Keeping one direction of a positive remainder for a quadratic-plus-sextic potential in two dimensions

(a) A particle in two dimensions has H = −∇² + V with V = 4r⁶ − r² (ħ²/2m = 1). E₀ is its lowest energy with angular momentum ℓ = 1. Compare V with a solvable potential, then improve that bound by the Cauchy–Schwarz inequality.
(b) As in (a), with ℓ = 2.

Bounds are rounded outwards (lower ones down, upper ones up). Percentages come from the rounded numbers as printed.

(a) Writing ψ = re^(iθ)f(r) makes f a radial function in 4 dimensions, with ∇²f = f″ + 3f′/r and weight r³.

With the harmonic potential V₀ = 16r², H₀ has levels eₙ = 4(4n + 4). It has φ = e^(−2r²) at energy e₀ = 16 and a gap Δ = 16 above it. The remainder P = V − V₀ + 27/2 is nonnegative,
  V − V₀ + 27/2 = 4r⁶ − 17r² + 27/2 = (r² − 7/6)²(4r² + 10/3) + 6(r² − 11/9)² ≥ 0
and dropping it gives E₀ ≥ 16 − 27/2 = 5/2.

Keep instead P ≥ |Pφ⟩⟨Pφ|/⟨P⟩ and H₀ ≥ e₀ + Δ(1 − |φ⟩⟨φ|). Their sum exceeds e₀ by at least the lower eigenvalue δ of a 2 × 2 matrix on the span of φ and Pφ, with trace Δ + ⟨P²⟩/⟨P⟩ and determinant Δ⟨P⟩. Averaging over the normalized φ², ⟨rⁿ⁺²⟩/⟨rⁿ⟩ = (n + 4)/8, so ⟨r²⟩ = 1/2, ⟨r⁴⟩ = 3/8, ⟨r⁶⟩ = 3/8, ⟨r⁸⟩ = 15/32 and ⟨r¹²⟩ = 315/256. Then
  ⟨P⟩ = ⟨4r⁶ − 17r² + 27/2⟩ = 3/2 − 17/2 + 27/2 = 13/2
  ⟨P²⟩ = ⟨16r¹² − 136r⁸ + 108r⁶ + 289r⁴ − 459r² + 729/4⟩ = 315/16 − 255/4 + 81/2 + 867/8 − 459/2 + 729/4 = 921/16
  trace = 16 + (921/16)/(13/2) = 2585/104 and determinant = 104
so E₀ ≥ 5/2 + δ = 5/2 + 2585/208 − √((2585/208)² − 104) > 7.82. From above, φ itself gives E₀ ≤ 5/2 + 13/2 = 9.

Take f = (1 + 3r²)φ with φ = e^(−5r²/2), so that f′/φ = r − 15r³. Averaging over the normalized φ², ⟨rⁿ⁺²⟩/⟨rⁿ⟩ = (n + 4)/10, so ⟨r²⟩ = 2/5, ⟨r⁴⟩ = 6/25, ⟨r⁶⟩ = 24/125, ⟨r⁸⟩ = 24/125 and ⟨r¹⁰⟩ = 144/625. Then
  norm = ⟨9r⁴ + 6r² + 1⟩ = 54/25 + 12/5 + 1 = 139/25
  kinetic = ⟨225r⁶ − 30r⁴ + r²⟩ = 216/5 − 36/5 + 2/5 = 182/5
  potential = ⟨36r¹⁰ + 24r⁸ − 5r⁶ − 6r⁴ − r²⟩ = 5184/625 + 576/125 − 24/25 − 36/25 − 2/5 = 6314/625
and E₀ ≤ (182/5 + 6314/625)/(139/25) = 29064/3475 < 8.37.

So 7.82 ≤ E₀ ≤ 8.37, a gap of 6.5% of the height above the bottom of the well (8.47). Numerically (uncertified) E₀ ≈ 8.280. On the same scale the lower bounds 2.50 and 7.82 miss it by 68% and 5.4%, and the upper bounds 9.00 and 8.37 by 8.5% and 1.1%. The projection recovers 92% of what dropping P lost.

(b) Writing ψ = r²e^(2iθ)f(r) makes f a radial function in 6 dimensions, with ∇²f = f″ + 5f′/r and weight r⁵.

With the harmonic potential V₀ = 16r², H₀ has levels eₙ = 4(4n + 6). It has φ = e^(−2r²) at energy e₀ = 24 and a gap Δ = 16 above it. The remainder P = V − V₀ + 27/2 is nonnegative,
  V − V₀ + 27/2 = 4r⁶ − 17r² + 27/2 = (r² − 7/6)²(4r² + 10/3) + 6(r² − 11/9)² ≥ 0
and dropping it gives E₀ ≥ 24 − 27/2 = 21/2.

Averaging over the normalized φ², ⟨rⁿ⁺²⟩/⟨rⁿ⟩ = (n + 6)/8, so ⟨r²⟩ = 3/4, ⟨r⁴⟩ = 3/4, ⟨r⁶⟩ = 15/16, ⟨r⁸⟩ = 45/32 and ⟨r¹²⟩ = 315/64. Then
  ⟨P⟩ = ⟨4r⁶ − 17r² + 27/2⟩ = 15/4 − 51/4 + 27/2 = 9/2
  ⟨P²⟩ = ⟨16r¹² − 136r⁸ + 108r⁶ + 289r⁴ − 459r² + 729/4⟩ = 315/4 − 765/4 + 405/4 + 867/4 − 1377/4 + 729/4 = 87/2
  trace = 16 + (87/2)/(9/2) = 77/3 and determinant = 72
so E₀ ≥ 21/2 + δ = 21/2 + 77/6 − √((77/6)² − 72) = 70/3 − √3337/6 > 13.70. From above, φ itself gives E₀ ≤ 21/2 + 9/2 = 15.

Take f = (1 + 5r²/2)φ with φ = e^(−5r²/2), so that f′/φ = −25r³/2. Averaging over the normalized φ², ⟨rⁿ⁺²⟩/⟨rⁿ⟩ = (n + 6)/10, so ⟨r²⟩ = 3/5, ⟨r⁴⟩ = 12/25, ⟨r⁶⟩ = 12/25, ⟨r⁸⟩ = 72/125 and ⟨r¹⁰⟩ = 504/625. Then
  norm = ⟨25r⁴/4 + 5r² + 1⟩ = 3 + 3 + 1 = 7
  kinetic = ⟨625r⁶/4⟩ = 75
  potential = ⟨25r¹⁰ + 20r⁸ − 9r⁶/4 − 5r⁴ − r²⟩ = 504/25 + 288/25 − 27/25 − 12/5 − 3/5 = 138/5
and E₀ ≤ (75 + 138/5)/7 = 513/35 < 14.66.

So 13.70 ≤ E₀ ≤ 14.66, a gap of 6.5% of the height above the bottom of the well (14.7). Numerically (uncertified) E₀ ≈ 14.492. On the same scale the lower bounds 10.50 and 13.70 miss it by 27% and 5.4%, and the upper bounds 15.00 and 14.66 by 3.5% and 1.1%. The projection recovers 80% of what dropping P lost.